Consistent marginals for a spin-½ Heisenberg strip with three sites, two triangles and five squares per cell

Each cell n ∈ ℤ has spins aₙ, bₙ and cₙ of length ½ (ħ = 1), and

H = Σₙ [aₙ·bₙ + aₙ·cₙ + aₙ·aₙ₊₁ + bₙ·cₙ + bₙ·bₙ₊₁ + cₙ·bₙ₊₁ + cₙ·aₙ₊₂].

Bound the ground-state energy per cell, e, by requiring a cluster's density matrix to look translation invariant.

Gaps and percentages come from the printed, rounded numbers, unless stated otherwise.

On the consecutive sites c₁, a₂, b₂, c₂, a₃, b₃, c₃ (written c₁…c₃), sharing each term equally among its copies gives

K = (1/2) (a₂·b₂ + a₃·b₃ + a₂·c₂ + a₃·c₃ + b₂·c₂ + b₃·c₃ + c₁·b₂ + c₂·b₃) + a₂·a₃ + b₂·b₃ + c₁·a₃,

whose translates add up to H. The sectors of K begin at −2.319 for total spin ½ (14 multiplets), −1.912 for 3/2 (14), −0.423 for 5/2 (6) and 1.75 for 7/2 (1). So e ≥ −2.319 (bounds are verified and rounded outwards). Averaged over translations, the true state has the same reduced density matrix (marginal) on c₁…c₂ and c₂…c₃, and minimizing ⟨K⟩ under that condition raises the bound to −2.128. To see what matters, each row below requires one more operator to have the same mean on all its copies in the cluster. Each was picked for its gain and simplicity, from up to 13 tried at that step.

operator | copies' means in the previous optimal density matrix | e ≥ | part of the full gain so far | lost if only this row is dropped (from unrounded values)
aₙ·cₙ | −0.52, −0.07 | −2.213 | 55% | 33%
bₙ·cₙ | 0.25, 0.01 | −2.171 | 77% | 8%
cₙ·aₙ₊₁ | 0.244, 0.190 | −2.155 | 86% | 5%
cₙ·cₙ₊₁ | −0.21, −0.41 | −2.145 | 91% | 0.3%
(cₙ·aₙ₊₁)(bₙ₊₁·cₙ₊₁) | 0.053, 0.036 | −2.140 | 94% | 2%
aₙ·bₙ | −0.298, −0.230 | −2.136 | 96% | 5%
cₙ·bₙ₊₁ | −0.315, −0.254 | −2.130 | 99% | 3%

The multipliers of these conditions add terms that cancel between translates. Rounded, they give the certificate

K′ = 0.2 a₂·b₂ + 0.8 a₃·b₃ + 0.1 a₂·c₂ + 0.9 a₃·c₃ + a₂·a₃ + 0.9 b₂·c₂ + 0.1 b₃·c₃ + b₂·b₃ + 0.3 c₁·b₂ + 0.7 c₂·b₃ + c₁·a₃ + 0.6 c₁·a₂ − 0.6 c₂·a₃ + 0.8 (c₁·a₂)(b₂·c₂) − 0.8 (c₂·a₃)(b₃·c₃).

The multiplier of cₙ·cₙ₊₁ rounds to zero. The sectors of K′ begin at −2.1371 for total spin ½, −2.092 for 3/2, −0.506 for 5/2 and 1.75 for 7/2. So e ≥ −2.138. The last row's −2.130 uses the multipliers before rounding, and the full −2.128 uses all the conditions, in separate certificates.

Matrix-product states of bond dimension χ give e ≤ −1.538 (χ = 2), −1.758 (χ = 4), −1.825 (χ = 8), −1.843 (χ = 16) and −1.847 (χ = 32). The best product state found has −1.250, so the correlation energy is about 0.597. The table's three lower bounds impose no condition, equal means for the terms of H, and equal marginals. The gap from the third to −1.847 is given relative to the correlation energy.

best cluster tried of each length | states | no condition | terms of H | marginals | gap | time
b₁…a₃ | 64 | −2.471 | −2.470 | −2.470 | 104% | 0.04 s
c₁…c₃ | 128 | −2.319 | −2.148 | −2.128 | 47% | 0.05 s
b₁…c₃ | 256 | −2.185 | −2.052 | −2.025 | 30% | 0.07 s
b₁…a₄ | 512 | −2.012 | −1.961 | −1.941 | 16% | 0.1 s
b₁…b₄ | 1024 | −2.092 | −1.950 | −1.920 | 12% | 0.3 s
a₁…b₄ | 2048 | −2.049 | −1.935 | −1.919 | 12% | 1 s
a₁…c₄ | 4096 | −2.060 | −1.931 | −1.919 | 12% | 8 s

Hence −1.919 ≤ e ≤ −1.847. The lower bound comes from the marginals on a₁…b₄, by a separate certificate that is not printed. On a₁…c₄, operators outside H close 14% of the gap left at −1.931.

uncertified mean (a selection) | optimum on 7 spins | on 12 | trial state
aₙ·bₙ | −0.246 | −0.316 | −0.326
aₙ·cₙ | −0.391 | −0.353 | −0.314
aₙ·aₙ₊₁ | −0.407 | −0.302 | −0.288
bₙ·cₙ | 0.179 | 0.200 | 0.178
bₙ·bₙ₊₁ | −0.562 | −0.321 | −0.299
cₙ·bₙ₊₁ | −0.309 | −0.447 | −0.440
cₙ·aₙ₊₂ | −0.391 | −0.379 | −0.357
cₙ·aₙ₊₁ | 0.233 | 0.219 | 0.220

The optimum has entropy 1.43 bits on c₁…c₃ but 2.47 on c₁…c₂, a drop that no translation-invariant state can have. On a₁…c₄ the drop is 2.1 bits.